Lower bounds from smaller clusters, for a trion on a neutral donor with hole mass 1.5 and electron mass 1

Five point charges move in continuous three-dimensional space, with H = Σ pᵢ²/2mᵢ + Σᵢ<ⱼ qᵢqⱼ/rᵢⱼ and ħ = 1. Particles 1 to 5 have charges +1, +1, −1, −1, −1 and masses ∞, 1.5, 1, 1, 1. E is the bottom of the spectrum. No exclusion principle is imposed, as if identical particles were bosons or all had different internal states. Labels such as 13 name groups of particles. Bound E by splitting H.

Bounds are rounded outwards (lower ones down, upper ones up). Gaps, and percentages of them, come from the printed numbers.

If H is split into pieces, E is at least the sum of their ground energies. An attraction −g/r with kinetic energy νk²/2, where the momentum k is conjugate to the separation, has the ground energy −g²/(2ν). An isolated pair has ν = 1/mᵢ + 1/mⱼ:
attracting pairs | g | ν | energy alone
13, 14, 15 | 1 | 1 | −0.5
23, 24, 25 | 1 | 5/3 | −0.3

Drop the repulsions (12, 34, 35, 45) and divide each particle's kinetic energy equally among its attractions. Rounded down, the pairs get ν₁₃ = ν₁₄ = ν₁₅ = 0.5; ν₂₃ = ν₂₄ = ν₂₅ = 13/18, so E ≥ −½[3 × 1/0.5 + 3 × 1/(13/18)] ≥ −5.0770. Better, particle 2 gives 1/3 to 23, 1/3 to 24 and 1/3 to 25; 3 gives 0.61 to 13 and 0.39 to 23; 4 gives 0.61 to 14 and 0.39 to 24; 5 gives 0.61 to 15 and 0.39 to 25. Then ν₁₃ = ν₁₄ = ν₁₅ = 0.61; ν₂₃ = ν₂₄ = ν₂₅ = 0.6122, and E ≥ −½[3 × 1/0.61 + 3 × 1/0.6122] ≥ −4.9092.

Any combination Σcₙpₙ with cⱼ − cᵢ = 1 (and c₁ = 0) is conjugate to the separation of i and j. A semidefinite program picks
k₁₃ = 0.187p₂ + p₃ + 0.052p₄ + 0.052p₅, ν₁₃ = 0.726
k₁₄ = 0.187p₂ + 0.052p₃ + p₄ + 0.052p₅, ν₁₄ = 0.726
k₁₅ = 0.187p₂ + 0.052p₃ + 0.052p₄ + p₅, ν₁₅ = 0.726
k₂₃ = −0.468p₂ + 0.532p₃ − 0.088p₄ − 0.088p₅, ν₂₃ = 0.898
k₂₄ = −0.468p₂ − 0.088p₃ + 0.532p₄ − 0.088p₅, ν₂₄ = 0.898
k₂₅ = −0.468p₂ − 0.088p₃ − 0.088p₄ + 0.532p₅, ν₂₅ = 0.898
To three decimals, Σνk² is 0.666p₂² + 0.998p₃² + 0.998p₄² + 0.998p₅² + 0.001p₂·p₃ + 0.001p₂·p₄ + 0.001p₂·p₅ + 0.001p₃·p₄ + 0.001p₃·p₅ + 0.001p₄·p₅, and twice the kinetic energy is 0.667p₂² + p₃² + p₄² + p₅². Unrounded, the latter minus the former is positive semidefinite. So E ≥ −½[3 × 1/0.726 + 3 × 1/0.898] ≥ −3.7365.

A triple can also keep part of a repulsion. Each takes a positive part of the kinetic form, which fixes its three ν (rounded here, with their shares of the isolated values; the rest of each is spent in triples that lack that pair). Its energy is at least inf (hφ)/φ for its Hamiltonian h and any φ > 0 (Barta). Here log φ is a polynomial of 255 terms in compactified distances, and Bernstein expansions verify the infimum. With optimized shares:
134 (and likewise 135, 145): potential −0.375/r₁₃ − 0.375/r₁₄ + 0.48/r₃₄, with ν₁₃ = 0.3110 (31%), ν₁₄ = 0.3110 (31%), ν₃₄ = 0.4967 (25%). Its pair 13 alone would have −0.2261, and the triple is above −0.22654.
234 (and likewise 235, 245): potential −0.355/r₂₃ − 0.355/r₂₄ + 0.52/r₃₄, with ν₂₃ = 0.4010 (24%), ν₂₄ = 0.4010 (24%), ν₃₄ < 0.0001. Its pair 23 alone would have −0.1571, and the triple is above −0.15733.
123 (and likewise 124, 125): potential −0.25/r₁₃ − 0.29/r₂₃ + (1/3)/r₁₂, with ν₁₃ = 0.2716 (27%), ν₂₃ = 0.3654 (22%), ν₁₂ = 0.0070 (1.1%). Its pair 23 alone would have −0.1151, and the triple is above −0.11786.
So E ≥ −3 × 0.22654 − 3 × 0.15733 − 3 × 0.11786 ≥ −1.5052.

From above, 300 correlated Gaussians give E ≤ −0.9084, in ball arithmetic. Relative to that energy:
pieces | E ≥ | gap | seconds
pairs, equal shares | −5.0770 | 459% | –
pairs, tuned shares | −4.9092 | 440% | –
pairs, mixed momenta | −3.7365 | 311% | 0.02
triples | −1.5052 | 66% | 57
Thus −1.5052 ≤ E ≤ −0.9084, from the row for triples. Triples close 79% of the gap that pairs leave.

The rest is uncertified. The triples' own trial energies add up to −1.4949, so up to about 1.7% of their gap comes from bounding them, and the rest from the splitting. With the repulsions dropped, the best triples would give about −3.57. In the Gaussian state the repulsion is 0.412 (12) and 0.954 (34, 35, 45), or 48% of the pairs' gap of 2.8281. Each triple's mean in that state exceeds its bound. The last column is the loss, relative to |E|, of the best splitting without that triple and its copies.
triple | mean | excess, over all copies | loss without it
134 (×3) | −0.16282 | 0.19116 | 60%
234 (×3) | −0.06818 | 0.26745 | 52%
123 (×3) | −0.07183 | 0.13809 | 33%

The relaxations' optimal ⟨1/r⟩, beside the Gaussian state's:
pairs | coupling | pairs' optimum | triples' optimum | Gaussians
12 | +1 | dropped | 0.15 | 0.412
13, 14, 15 | −1 | 1.38 | 0.60 | 0.611
23, 24, 25 | −1 | 1.11 | 0.44 | 0.450
34, 35, 45 | +1 | dropped | under 0.003 | 0.318